Bounds on the magnetization of the Hubbard model on the square lattice of coupled ladders at n = 1

Spin-½ electrons move on an infinite two-dimensional lattice with sites A and B in each cell. Each cell's bonds, with the far end's cell offset in brackets, are of three types:
  α (in ladders): A–B, with t = 1
  β (in ladders): A–A(0,1), B–B(0,1), with t = 1
  γ (between ladders): B–A(1,0), with t = 0.3
Each site has four bonds.

  H = −Σ_bonds t T_ij + Σ_sites (U/2) q_i²,

with T_ij = Σ_σ (c†_iσ c_jσ + h.c.) and q_i = n_i − 1. Here U = 1. There is n = 1 electron per site. Let m be twice the total Sᶻ per site, and e(m) the lowest energy per site at that m. How large can m be in a ground state, with and without a field term −b m?

Bounds are rounded outwards (lower ones down, upper ones up), and the lines' intercepts down; a tiny safety margin can shift even round values. Percentages come from the printed numbers, and the percentage of saturation is rounded up.

Lower bounds come from Anderson's argument. In a symmetry-averaged state equivalent terms have equal means, so one cell of H − 2bSᶻ has the same mean as any cluster operator h with the same total coefficient for each type of term. That mean is at least the lowest level of h over all particle numbers. All sites are equivalent. The coefficients are optimized on the sites A00 B00 B01 A10, and then on B01 A10 B10 A11 B11 A12 B12 A21, there with T_ij and S_i·S_j allowed on further pairs (S_i the spin at i), in 8 s a point. Sites are named by position, so B10 is site B of cell (1,0). Upper bounds are from strips in matrix-product states of bond dimension up to 64. The gap between the two is given relative to the energy 1.185 that the lowest trial state gains over uncorrelated sites, filled at random so as to minimize just the on-site terms. These have energy 0.

At m = 1/4, with sites numbered from 1 as listed, the coefficients on four sites, at b = 0.94, round to
  h = −T_12 − 2 T_23 − 0.3 T_24 + 0.02 q_1² + 0.67 q_2² + 0.31 q_3² + 0.24 Sᶻ_1 − 2.71 Sᶻ_2 − 1.25 Sᶻ_3 − 0.04 Sᶻ_4.
With 0, 1, 2, … electrons the lowest levels are about 1.00, −2.74, −4.17, −4.280, −4.282, −4.280, −4.17, −2.74, 1.00. The proved minimum gives e ≥ [−4.2825 + 0.94 × 0.5]/2 ≥ −1.907. A separate certificate, not shown, has less rounded coefficients, and its own minimum over all particle numbers gives −1.906.

At m = 3/4, the coefficients on four sites, at b = 2.94, round to
  h = −T_12 − 2 T_23 − 0.3 T_24 + 0.15 q_1² + 0.63 q_2² + 0.26 q_3² − 0.04 q_4² − 1.74 Sᶻ_1 − 5.88 Sᶻ_2 − 3.63 Sᶻ_3 − 0.51 Sᶻ_4.
The levels are about 1.00, −4.14, −5.48, −5.835, −5.880, −5.835, −5.48, −4.14, 1.00. The proved minimum gives e ≥ [−5.8801 + 2.94 × 1.5]/2 ≥ −0.736. A separate certificate with less rounded coefficients gives −0.735.

The table's other lower bounds, including all those on 8 sites, come from separate certificates that are not shown. Unless stated otherwise, what follows uses the better lower bound in each row. Full polarization is m = 1. Each certificate holds at every m, as a line of slope b below e(m).
m | lower bound, 4 sites | lower bound, 8 sites | upper bound | gap | the better bound's line
0 | −2.020 | −1.473 | −1.185 | 24% | −1.473 + 0.009m
1/4 | −1.906 | −1.336 | −1.117 | 18% | −1.525 + 0.755m
1/3 | −1.816 | −1.269 | −1.070 | 17% | −1.553 + 0.85m
1/2 | −1.469 | −1.099 | −0.956 | 12% | −1.679 + 1.159m
2/3 | −0.980 | −0.892 | −0.749 | 12% | −1.883 + 1.486m
3/4 | −0.735 | −0.719 | −0.593 | 11% | −2.591 + 2.496m
The fully polarized state is a single product state, with e(1) = 0 exactly.

Without a field, no line may lie above a trial energy at the ground state's m. Here the state with m = 0 reaches −1.185, so m ≤ (−1.185 + 1.679)/1.159 ≤ 0.43. That is 43% of saturation at most. The lattice is bipartite with equal sublattices and half filled, so by Lieb's theorem finite periodic samples of even length have singlet ground states. By convexity and spin reversal e(0) is the minimum, so full polarization costs at least 0.000 + 1.185 = 1.185 and at most 0.000 + 1.473 = 1.473 per site. To beat the state with m = 3/4, saturation needs b ≥ (0.000 + 0.593)/0.25 ≥ 2.372.

In a field, m minimizes e − bm. A line a + sm and a trial value Φ of e − bm then require a + (s − b)m ≤ Φ.
  At b = 0.5 the state with m = 1/4 reaches −1.242, so m ≤ (−1.242 + 1.883)/(1.486 − 0.5) ≤ 0.66.
  At b = 1 the state with m = 1/2 reaches −1.456, so m ≤ (−1.456 + 2.591)/(2.496 − 1) ≤ 0.76.
  At b = 1.5 the state with m = 2/3 reaches −1.749, so m ≥ (−1.749 + 1.553)/(0.85 − 1.5) ≥ 0.30 and m ≤ (−1.749 + 2.591)/(2.496 − 1.5) ≤ 0.85.
  At b = 2 the state with m = 3/4 reaches −2.093, so m ≥ (−2.093 + 1.679)/(1.159 − 2) ≥ 0.49.

Convexity also brackets the field that holds a given m between chords (lower limits under 0.01 are left out):
  m = 1/4: b ≤ (−0.749 + 1.336)/(5/12) ≤ 1.41
  m = 1/3: b ≤ (−0.749 + 1.269)/(1/3) ≤ 1.56
  m = 1/2: b ≥ (−1.099 + 1.185)/0.5 ≥ 0.17 and b ≤ (−0.593 + 1.099)/0.25 ≤ 2.03
  m = 2/3: b ≥ (−0.892 + 1.117)/(5/12) ≥ 0.54 and b ≤ (0.000 + 0.892)/(1/3) ≤ 2.68
  m = 3/4: b ≥ (−0.719 + 0.956)/0.25 ≥ 0.94 and b ≤ (0.000 + 0.719)/0.25 ≤ 2.88